How low can the lattice energy of rigid-ion LaN be, over all crystal structures?

Ions are modelled as classical hard spheres with central point charges: La³⁺ of radius 1.15 Å and N³⁻ of radius 1.45 Å. Two ions that don't overlap have the energy Z_i Z_j/r, with r in Å, so the unit is e²/(4πε₀ Å), about 14.4 eV. The radii only define a model, which needn't reproduce a real compound. Bound E₀, the infimum of the Ewald energy per formula unit over all periodic arrangements with the composition LaN, at any density and with any cell.

Bounds are rounded outwards (lower ones down, upper ones up). Gaps and the bounds on M come from the printed energy bounds.

Onsager spreads each charge over its ion's surface. By Newton's theorem no pair energy changes, and the total with the self-energies Z²/(2R) is a nonnegative field energy. So E₀ ≥ −(9/1.15 + 9/1.45)/2 ≈ −(7.8261 + 6.2069)/2 ≥ −7.017. Shells of like sign may overlap, since that only lowers their repulsion. So the cations' shells can grow by δ if the anions' shrink by δ. The best δ solves 9/(1.15 + δ)² = 9/(1.45 − δ)², and δ = 0.15 gives E₀ ≥ −(9/1.3 + 9/1.3)/2 ≈ −(6.9231 + 6.9231)/2 ≥ −6.924.

The contact distances are La–La 2.3, La–N 2.6, N–N 2.9, and the radius ratio is 0.79. Each structure type (or its antitype) below has its free parameters tuned within a range and is shrunk until ions touch. Only the nearest shells are listed.
type | N around La | touching, to 0.5% | volume (Å³) | E, at most
CsCl | 8 at 2.60, 24 at 4.98 | La–N | 27.1 | −6.1015
rock salt | 6 at 2.60, 8 at 4.50 | La–N | 35.2 | −6.0492
NiAs (c/a = 1.75) | 6 at 2.60, 6 at 4.43 | La–N | 35.0 | −5.9978
hexagonal BN (c/a = 1.16) | 5 at 2.60, 15 at 5.20 | La–N | 45.7 | −5.8798
wurtzite (c/a = 1.45) | 4 at 2.60, 1 at 3.76 | La–N | 53.1 | −5.6890
zinc blende | 4 at 2.60, 12 at 4.98 | La–N | 54.1 | −5.6701
The first is Pm-3m with a = 3.002, La at (0, 0, 0), N at (1/2, 1/2, 1/2).
The CsCl type lies 0.8225 above the better smearing bound. No shells overlap in it, so all of that is field energy.

More generally, replace each pair energy by a smooth h_ij(r) that is no larger beyond contact. If the matrix of Fourier transforms ĥ_ij(k) is positive semidefinite, the sum of h over all pairs and self-pairs is a sum of squares over k, so E₀ ≥ −[h_LaLa(0) + h_NN(0)]/2. A semidefinite program takes h_ij as a Gaussian-smoothed pair energy plus a polynomial in r² times a Gaussian, and interval arithmetic verifies it. Its dual is the relaxed optimum, a set of neighbour shells (uncertified, and counted only above 0.02 neighbours) that no crystal need have. Gaps are relative to the best lattice energy found.
method | N touching La | h_LaLa(0), h_NN(0) | lower bound | gap | seconds (per Gaussian width)
ionic radii | – | 7.826, 6.207 | −7.017 | 15% | –
shifted radii | – | 6.9231, 6.9231 | −6.924 | 13% | –
degree 3 | 8.37 | 6.2794, 6.2792 | −6.280 | 2.9% | 0.7
degree 7 | 7.38 | 6.1834, 6.1833 | −6.1834 | 1.3% | 1.0
degree 15 | 7.33 | 6.1750, 6.1747 | −6.1749 | 1.2% | 1.6
degree 23 | 7.33 | 6.1743, 6.1744 | −6.1744 | 1.2% | 2.8
So −6.1744 ≤ E₀ ≤ −6.1015.

nearest shells | relaxed optimum | CsCl type
La around La | 10.2 at 3.38, 13.7 at 4.95 | 6 at 3.00, 12 at 4.25
N around La | 7.33 at 2.60, 21.3 at 5.00 | 8 at 2.60, 24 at 4.98
N around N | 10.2 at 3.38, 13.7 at 4.95 | 6 at 3.00, 12 at 4.25
Without the hard cores between like charges, the gap grows by less than a hundredth of itself.

Write E = −9M/2.6, so that M is the Madelung constant at the contact distance. The CsCl type has M ≥ 1.7626, and no arrangement of these ions has M > 1.7838.